Order of two Bloch levels at Γ in a hexagonal lattice with plane group p31m

A particle in the infinite continuum has H = −∇² + V, with

V = 0.3 C₁ + 0.2 C₂ − 0.2 C₃ + 0.2 C₄
C₁ = cos x + cos y + cos(x − y)
C₂ = cos(2x − y) + cos(x − 2y) + cos(x + y)
C₃ = sin(2x − y) − sin(x − 2y) − sin(x + y)
C₄ = cos 2x + cos 2y + cos(2x − 2y)

The coordinates are the phases bᵢ·r of the cell's reciprocal basis, so ∇² = ∂x² + ∂x∂y + ∂y², with energies in units of ħ²b₁²/2m. Reciprocal vectors G = (h, j) have integer entries, and |G|² = h² + hj + j².

At Bloch vector k = (0, 0), sector A is odd under (x, y) → (−x, −x + y) and (y, x). Sector B is even under (−x, −x + y) and (y, x). Bound their lowest levels, E_A and E_B, and Δ = E_B − E_A.

Bounds are rounded outwards (lower ones down, upper ones up), and each term in a sum's upper bound is rounded up. Percentages, and bounds on Δ for this V, come from the printed numbers.

Term by term V ≥ −(0.3×3 + 0.2×3 + 0.2×3 + 0.2×3) = −2.7, and subdividing the cell proves V ≥ v = −0.826.

Sector A has symmetrized waves of kinetic energy 1, 4, 7, …, of which five are needed.

function | kinetic energy t | mean square
f₁ = sin x − sin y − sin(x − y) | 1 | 3/2
f₂ = sin 2x − sin 2y − sin(2x − 2y) | 4 | 3/2
f₃ = cos(3x − 2y) − cos(3x − y) − cos(2x − 3y) + cos(2x + y) + cos(x − 3y) − cos(x + 2y) | 7 | 3
f₄ = sin(3x − 2y) − sin(3x − y) + sin(2x − 3y) − sin(2x + y) − sin(x − 3y) + sin(x + 2y) | 7 | 3
f₅ = sin 3x − sin 3y − sin(3x − 3y) | 9 | 3/2

C₁f₁ = −f₁ + (1/2) f₂
C₂f₁ = f₁ − f₂ − (1/2) f₄
C₃f₁ = (1/2) f₃
C₄f₁ = −(1/2) f₁ + (1/2) f₄ + (1/2) f₅
Vf₁ = −0.2 f₁ − 0.05 f₂ − 0.1 f₃ + 0.1 f₅

So f₁ has energy θ = 1 − 0.2 = 0.8, and squared couplings (after normalization) w₂ = 0.05² = 0.0025, w₃ = 0.1²×2 = 0.02 and w₅ = 0.1² = 0.01. W = V − v is nonnegative with mean 0.626 in f₁, so Cauchy–Schwarz gives W ≥ |Wf₁⟩⟨Wf₁|/⟨f₁, Wf₁⟩ (Aronszajn). This rank-one term lifts the lowest level of −∇² + v from 0.174 to at least E, for any E between that and the next level, 3.174, at which Σ w/(t + v − E) ≤ 0.626²/(E − 0.174) − 0.626. At E = 0.7939 the left side is 0.0025/2.3801 + 0.02/5.3801 + 0.01/7.3801 ≤ 0.00106 + 0.00372 + 0.00136 = 0.00614 and the right is at least 0.00616, so E_A ≥ 0.7939. V averages −0.25 in f₃, so f₁ + u f₃ has energy (0.8 − 0.4 u + 13.5 u²)/(1 + 2 u²), and u = 0.017 gives E_A ≤ 0.7967.

Sector B starts at t = 0, 1, 3, …, of which five are needed.

function | t | mean square
g₁ = 1 | 0 | 1
g₂ = cos x + cos y + cos(x − y) | 1 | 3/2
g₃ = cos(2x − y) + cos(x − 2y) + cos(x + y) | 3 | 3/2
g₄ = sin(2x − y) − sin(x − 2y) − sin(x + y) | 3 | 3/2
g₅ = cos 2x + cos 2y + cos(2x − 2y) | 4 | 3/2

C₁g₁ = g₂
C₂g₁ = g₃
C₃g₁ = g₄
C₄g₁ = g₅
Vg₁ = 0.3 g₂ + 0.2 g₃ − 0.2 g₄ + 0.2 g₅

Here θ = 0, and w₂ = 0.3²×(3/2) = 0.135, w₃ = 0.2²×(3/2) = 0.06, w₄ = 0.2²×(3/2) = 0.06 and w₅ = 0.2²×(3/2) = 0.06. Now W has mean 0.826, and E = −0.27 lies between −0.826 and 0.174. The sum is 0.135/0.444 + 0.12/2.444 + 0.06/3.444 ≤ 0.305 + 0.050 + 0.018 = 0.373, against 0.826²/0.556 − 0.826 ≥ 0.401, so E_B ≥ −0.27. V averages 0.6 in g₂, so g₁ + u g₂ has energy (0.9 u + 2.4 u²)/(1 + 1.5 u²), and u = −0.18 gives E_B ≤ −0.08.

So far −1.0667 ≤ Δ ≤ −0.8739, which already puts B lower. Now let P project on a sector's n functions of least kinetic energy, listed above or not. Ritz's upper bound ignores the rest. Schur's lower bound keeps the couplings to them, but lowers V to −0.826 among them. Aronszajn's lowers W = V + 0.826 ≥ 0 to WP(PWP)⁻¹PW, and also bounds the second level, which Temple's inequality needs.

sector | n | Ritz (upper) | Schur | Aronszajn | Temple | (upper − best lower)/splitting | time
A | 1 | 0.8000 | 0.7938 | 0.7939 | 0.7863 | 0.67% | 3 ms
A | 4 | 0.7957 | 0.7942 | 0.7942 | 0.7921 | 0.17% | 3 ms
A | 10 | 0.7944040 | 0.7944028 | 0.7944028 | 0.7943964 | 0.00013% | 3 ms
B | 1 | 0.00 | −0.34 | −0.26 | −0.63 | 29% | 3 ms
B | 4 | −0.1072 | −0.1161 | −0.1159 | −0.1287 | 0.96% | 3 ms
B | 10 | −0.114352 | −0.114383 | −0.114382 | −0.114590 | 0.0033% | 3 ms
B | 22 | −0.11438068 | −0.11438069 | −0.11438069 | −0.11438071 | 1.1×10⁻⁶% | 3 ms

Hence −0.90878469 ≤ Δ ≤ −0.90878348, and B is lower. Among all the levels at this k (uncertified), E_A is band 4 and E_B is band 1.

First-order perturbation theory gives Δ = −0.8. Second order gives 0.8 − 0.0025/3 − 0.02/6 − 0.01/8 ≈ 0.794583 for A, which is provably too high, by about 0.020% of |Δ|. For B it gives 0 − 0.135/1 − 0.12/3 − 0.06/4 ≈ −0.190000, which is provably too low, by about 8.3% of |Δ|.

By Hellmann–Feynman, ⟨C⟩ is a level's slope in that term's amplitude. Every term has mean 0 in g₁. The means in the converged states are uncertified, and the last column is proved.

term | mean in f₁ | in state A | in state B | Δ without the term
C₁ | −1 | −0.98 | −0.39 | [−1.14, −1.13]
C₂ | 1 | 0.96 | −0.07 | [−0.709, −0.708]
C₃ | 0 | 0.03 | 0.22 | [−0.891, −0.890]
C₄ | −1/2 | −0.51 | −0.06 | [−1.02, −1.01]